Lower bounds from spin-reflection positivity for a 12-site piece of the triangular lattice in the attractive Hubbard model

The sites, with one orbital each, lie on a triangular grid:

 1   2
   3   4   5   6
 7   8   9  10  11
              12

The 21 nearest-neighbour bonds are 1–2–3–4–5–6, 7–8–9–10–11–12, 1–3, 2–4, 3–7, 3–8, 4–8, 4–9, 5–9, 5–10, 6–10, 6–11 and 10–12. The Hamiltonian is H = −t Σ hᵢⱼ + Σ εᵢnᵢ + U Σ nᵢ↑nᵢ↓, where hᵢⱼ = Σσ (c†ᵢσ cⱼσ + h.c.) hops along a bond. Here t = 1 and U = −2, so energies are in units of t. The site energy εᵢ is −3 on site 3, and 0 elsewhere.

E(N) is the lowest energy of this finite lattice model with N electrons. We certify E(8) and its even neighbours.

Bounds are rounded outwards (lower ones down, upper ones up), unless marked ≈. Differences and percentages come from the printed numbers, and errors marked < are rounded up.

Every multiplet of 8 electrons has a state with four of each spin. Its amplitudes form a 495×495 matrix W, indexed by the up and down occupations a and b. H acts as L(W) = TW + WT + D∘W, where T is the one-body operator for four spinless fermions, ∘ multiplies entries and D(a, b) = −2a·b. So D is minus a Gram matrix.

Replacing a Hermitian W by |W| can't raise that term and changes no other, so some lowest state has W₀ ⪰ 0 (Lieb). If W ≻ 0 and L(W) ⪰ eW, then E(8) tr(W₀W) = tr(W₀L(W)) ≥ e tr(W₀W). This matrix form of Barta's bound needs only 495×495 factorizations for 245,025 amplitudes. The one-electron levels are −4.814, −3.328, −1.705, −1.006, −0.313, 0.284, 0.360, 0.769, 1.210, 1.469, 1.966 and 2.107. W = 1 has L(W) = 2T − 8, so the lowest four give e ≈ 2×(−10.853) − 8 = −29.706. The best determinant found gives −24.86864 and a converged Lanczos vector −25.32560. Errors below are measured from the latter, as shares of the correlation energy between the two, 0.45696.

The matrix exp(−βT) is a number-projected BCS state, and multiplying its entries by exp(−gD), a Gutzwiller factor, keeps it positive. With tr W² = 1 and δ = 10⁻⁷ added to the diagonal, the largest e and the Rayleigh quotient bracket E(8) (a dash is below −100):

β | g = 0 | g = 0.05 | g = 0.1 | g = 0.2 | g = 0.3
0.3 | [−26.8, −21.3] | [−26.9, −20.8] | [−27.1, −20.3] | [−27.4, −19.3] | [−27.7, −18.3]
0.5 | [−27.0, −23.6] | [−26.23, −23.4] | [−26.29, −23.1] | [−26.6, −22.3] | [−27.0, −21.3]
0.7 | [−77, −24.44] | [−27.0, −24.41] | [−25.94, −24.2] | [−26.17, −23.7] | [−26.6, −22.8]
1.5 | [–, −24.86] | [−54, −25.07] | [−31.6, −25.17] | [−27.8, −25.06] | [−27.6, −24.56]
3 | [–, −24.78] | [−82, −25.02] | [−70, −25.17] | [−56, −25.17] | [−49, −24.79]
10 | [–, −24.75] | [–, −24.99] | [–, −25.14] | [–, −25.15] | [–, −24.78]

The best lower bound here, at β = 0.7 and g = 0.1, errs by 134%, and the best upper bound, at β = 1.5 and g = 0.1, by 34%. The latter state's own lower bound is worse than that of W = 1. Lanczos vectors grown from W = 1 needn't be positive, so δ is tuned for their lower bounds.

steps | least eigenvalue of W | δ | E(8) ≥ | error | E(8) ≤ | error
4 | −0.03 | 0.1 | −27.21 | 412% | −22.727 | 569%
8 | −0.02 | 0.1 | −25.94 | 134% | −25.022 | 66%
12 | −0.01 | 0.1 | −26.87 | 338% | −25.275 | 11%
16 | −0.002 | 0.03 | −26.82 | 327% | −25.3184 | 1.6%
24 | −2×10⁻⁴ | 0.003 | −25.84 | 113% | −25.32541 | 0.042%
32 | −2×10⁻⁵ | 3×10⁻⁴ | −25.382 | 12% | −25.32560 | <0.003%

After 92 Lanczos steps, W's eigenvalues begin 0.939, 0.199, 0.141, 0.131 and 0.101, and five of the 495 are below 10⁻⁷. With δ = 10⁻⁷ it proves −25.32562 ≤ E(8) ≤ −25.32560, in 0.9 s. Other sectors go the same way.

N | size of W | free electrons | E(N) ≥ | E(N) ≤ | E(N) − E(N − 2)
2 | 12 | −9.628 | −10.5206 | −10.5205 | –
4 | 66 | −16.284 | −17.7715 | −17.7714 | [−7.2510, −7.2508]
6 | 220 | −19.694 | −22.2654 | −22.2653 | [−4.4940, −4.4938]
8 | 495 | −21.706 | −25.3257 | −25.3256 | [−3.0604, −3.0602]
10 | 792 | −22.332 | −27.6374 | −27.6373 | [−2.3118, −2.3116]
12 | 924 | −21.764 | −29.3228 | −29.3227 | [−1.6855, −1.6853]

So at N = 8 the next pair costs 0.7484 to 0.7488 more than the last, against 1.386 for free electrons.